Staging in an intercalation compound, with V₃, V₄, V₅, V₆, V₇, W and μ

Each gallery of an infinite layered host is empty or full, n = 0 or 1, and full galleries must be at least 3 apart. The energy is the sum over i of w = V₃nᵢ₋₃nᵢ + V₄nᵢ₋₄nᵢ + V₅nᵢ₋₅nᵢ + V₆nᵢ₋₆nᵢ + V₇nᵢ₋₇nᵢ + Wnᵢ₋₆nᵢ₋₃nᵢ − μnᵢ. Bound the least energy per gallery, E₀, over all sequences, for (V₃, V₄, V₅, V₆, V₇, W, μ) = (3, 5, 2, −5, −4, 4, 7), (8, 5, 5, 1, 6, 5, 4) and (1, 2, 1, 1, −1, 1, 2).

A sequence is a walk v → v′ on 19 states, the last seven symbols, and w(x) is the cost of appending x, with × if that is forbidden. For any function u, u(v′) − u(v) telescopes, so E₀ ≥ min [w + u(v′) − u(v)] over all steps. Any cycle's mean cost is an upper bound, and the best u reaches the minimum mean cycle.

For (3, 5, 2, −5, −4, 4, 7), no step is cheaper than appending 1 to 0100000, so E₀ ≥ −5 − 7 = −12.

v | w(0) | w(1)
0000000 | 0 | −7
0000001 | 0 | ×
0000010 | 0 | ×
0000100 | 0 | −4
0001000 | 0 | −2
0001001 | 0 | ×
0010000 | 0 | −5
0010001 | 0 | ×
0010010 | 0 | ×
0100000 | 0 | −12
0100001 | 0 | ×
0100010 | 0 | ×
0100100 | 0 | −5
1000000 | 0 | −11
1000001 | 0 | ×
1000010 | 0 | ×
1000100 | 0 | −8
1001000 | 0 | −6
1001001 | 0 | ×

Write the state as abdegmq. A linear program finds the best polynomial u of each degree.
Karp's algorithm finds the cycle (000001), which gives E₀ ≤ −2. Gaps are relative to the full range of the energy per gallery, from the minimum to the maximum mean cycle, 2.
Degree 1, 7 coefficients: u = 3g + 6m + 9q gives E₀ ≥ −3, a gap of 50%.
Degree 2, 17 coefficients: u = 2d + 4e + 6g + 8m + 10q − 2ag − 2bm − 2dm − 4dq − 4eq gives E₀ ≥ −2. Then no excess Δ = w + u(v′) − u(v) + 2 is negative:

v | u | Δ(0) | Δ(1)
0000000 | 0 | 2 | 5
0000001 | 10 | 0 | ×
0000010 | 8 | 0 | ×
0000100 | 6 | 0 | 2
0001000 | 4 | 0 | 4
0001001 | 10 | 0 | ×
0010000 | 2 | 0 | 5
0010001 | 8 | 0 | ×
0010010 | 8 | 0 | ×
0100000 | 0 | 2 | 0
0100001 | 10 | 0 | ×
0100010 | 6 | 0 | ×
0100100 | 6 | 0 | 1
1000000 | 0 | 2 | 1
1000001 | 10 | 0 | ×
1000010 | 8 | 0 | ×
1000100 | 4 | 2 | 0
1001000 | 4 | 0 | 0
1001001 | 10 | 0 | ×

Δ vanishes along 1000001 → 0000010 → 0000100 → 0001000 → 0010000 → 0100000 → 1000001, which repeats (000001), which is stage 6, so E₀ = (V₆ − μ)/6 = −2. The only other such cycle, (0001001), shares no state with it, so there is no residual entropy. Now vary μ alone. As E₀ is concave, certificates at the crossings and limits (not shown) prove the whole table.

a ground state | E₀ | range
(0) | 0 | μ ≤ −5
(000001) | (−5 − μ)/6 | −5 ≤ μ ≤ 7
(0001001) | −2μ/7 | 7 ≤ μ ≤ 14
(001) | (2 − μ)/3 | μ ≥ 14

For (8, 5, 5, 1, 6, 5, 4), no step is cheaper than appending 1 to 0000000, so E₀ ≥ −4.

v | w(0) | w(1)
0000000 | 0 | −4
0000001 | 0 | ×
0000010 | 0 | ×
0000100 | 0 | 4
0001000 | 0 | 1
0001001 | 0 | ×
0010000 | 0 | 1
0010001 | 0 | ×
0010010 | 0 | ×
0100000 | 0 | −3
0100001 | 0 | ×
0100010 | 0 | ×
0100100 | 0 | 10
1000000 | 0 | 2
1000001 | 0 | ×
1000010 | 0 | ×
1000100 | 0 | 10
1001000 | 0 | 7
1001001 | 0 | ×

Karp's algorithm finds the cycle (000001), which gives E₀ ≤ −1/2. Gaps are relative to the full range, 23/6.
Degree 1, 7 coefficients: u = g + 2m + 3q gives E₀ ≥ −1, a gap of 13%.
Degree 2, 17 coefficients: u = (a + 2b + 3d + 4e + 5g + 6m + 7q − 12ae − 7ag − 8am − aq − 13bg − 8bm − 9bq − 14dm − 9dq − 15eq)/2 gives E₀ ≥ −1/2. Then no excess Δ = w + u(v′) − u(v) + 1/2 is negative:

v | u | Δ(0) | Δ(1)
0000000 | 0 | 1/2 | 0
0000001 | 7/2 | 0 | ×
0000010 | 3 | 0 | ×
0000100 | 5/2 | 0 | 0
0001000 | 2 | 0 | 0
0001001 | −2 | 0 | ×
0010000 | 3/2 | 0 | 0
0010001 | 1/2 | 0 | ×
0010010 | −5/2 | 0 | ×
0100000 | 1 | 0 | 0
0100001 | 0 | 0 | ×
0100010 | 0 | 0 | ×
0100100 | −3 | 0 | 11/2
1000000 | 1/2 | 0 | 11/2
1000001 | 7/2 | 0 | ×
1000010 | −1/2 | 7/2 | ×
1000100 | −1/2 | 3 | 9
1001000 | −7/2 | 11/2 | 23/2
1001001 | −8 | 6 | ×

Δ vanishes along 1000001 → 0000010 → 0000100 → 0001000 → 0010000 → 0100000 → 1000001, which repeats (000001), which is stage 6, so E₀ = (V₆ − μ)/6 = −1/2. Other cycles, such as (00000001), have no excess either. In all, 10 steps on 9 states lie on such cycles. The largest eigenvalue of their adjacency matrix is the root 1.1049 of x⁸ − x² − 1, whose logarithm, 0.100, is the residual entropy per gallery. Now vary μ alone.

a ground state | E₀ | range
(0) | 0 | μ ≤ 0
(00000001) | −μ/8 | 0 ≤ μ ≤ 4
(000001) | (1 − μ)/6 | 4 ≤ μ ≤ 13
(0001) | (5 − μ)/4 | 13 ≤ μ ≤ 41
(001) | (14 − μ)/3 | μ ≥ 41

For (1, 2, 1, 1, −1, 1, 2), no step is cheaper than appending 1 to 1000000, so E₀ ≥ −1 − 2 = −3.

v | w(0) | w(1)
0000000 | 0 | −2
0000001 | 0 | ×
0000010 | 0 | ×
0000100 | 0 | −1
0001000 | 0 | 0
0001001 | 0 | ×
0010000 | 0 | −1
0010001 | 0 | ×
0010010 | 0 | ×
0100000 | 0 | −1
0100001 | 0 | ×
0100010 | 0 | ×
0100100 | 0 | 1
1000000 | 0 | −3
1000001 | 0 | ×
1000010 | 0 | ×
1000100 | 0 | −2
1001000 | 0 | −1
1001001 | 0 | ×

Karp's algorithm finds the cycle (0000001), which gives E₀ ≤ −3/7. Gaps are relative to the full range, 16/21.
Degree 1, 7 coefficients: u = (3m + 5q − 4a − 4b − 4d − 3e)/4 gives E₀ ≥ −3/4, a gap of 42%.
Degree 2, 17 coefficients: u = (3e + 6g + 9m + 12q + 6ae + ag + 3am + 3bg − 6a − 3b − 2bm − 5dq − 3eq)/7 gives E₀ ≥ −3/7. Then no excess Δ = w + u(v′) − u(v) + 3/7 is negative:

v | u | Δ(0) | Δ(1)
0000000 | 0 | 3/7 | 1/7
0000001 | 12/7 | 0 | ×
0000010 | 9/7 | 0 | ×
0000100 | 6/7 | 0 | 2/7
0001000 | 3/7 | 0 | 1
0001001 | 12/7 | 0 | ×
0010000 | 0 | 0 | 5/7
0010001 | 1 | 0 | ×
0010010 | 9/7 | 0 | ×
0100000 | −3/7 | 0 | 5/7
0100001 | 9/7 | 0 | ×
0100010 | 4/7 | 0 | ×
0100100 | 6/7 | 0 | 16/7
1000000 | −6/7 | 9/7 | 0
1000001 | 6/7 | 6/7 | ×
1000010 | 6/7 | 3/7 | ×
1000100 | 1/7 | 5/7 | 0
1001000 | 3/7 | 0 | 0
1001001 | 12/7 | 0 | ×

Δ vanishes along 0000001 → 0000010 → 0000100 → 0001000 → 0010000 → 0100000 → 1000000 → 0000001, which repeats (0000001), which is stage 7, so E₀ = (V₇ − μ)/7 = −3/7. The only other such cycle, (0001001), shares no state with it, so there is no residual entropy. Now vary μ alone.

a ground state | E₀ | range
(0) | 0 | μ ≤ −1
(0000001) | (−1 − μ)/7 | −1 ≤ μ ≤ 2
(0001001) | (1 − 2μ)/7 | 2 ≤ μ ≤ 18
(001) | (3 − μ)/3 | μ ≥ 18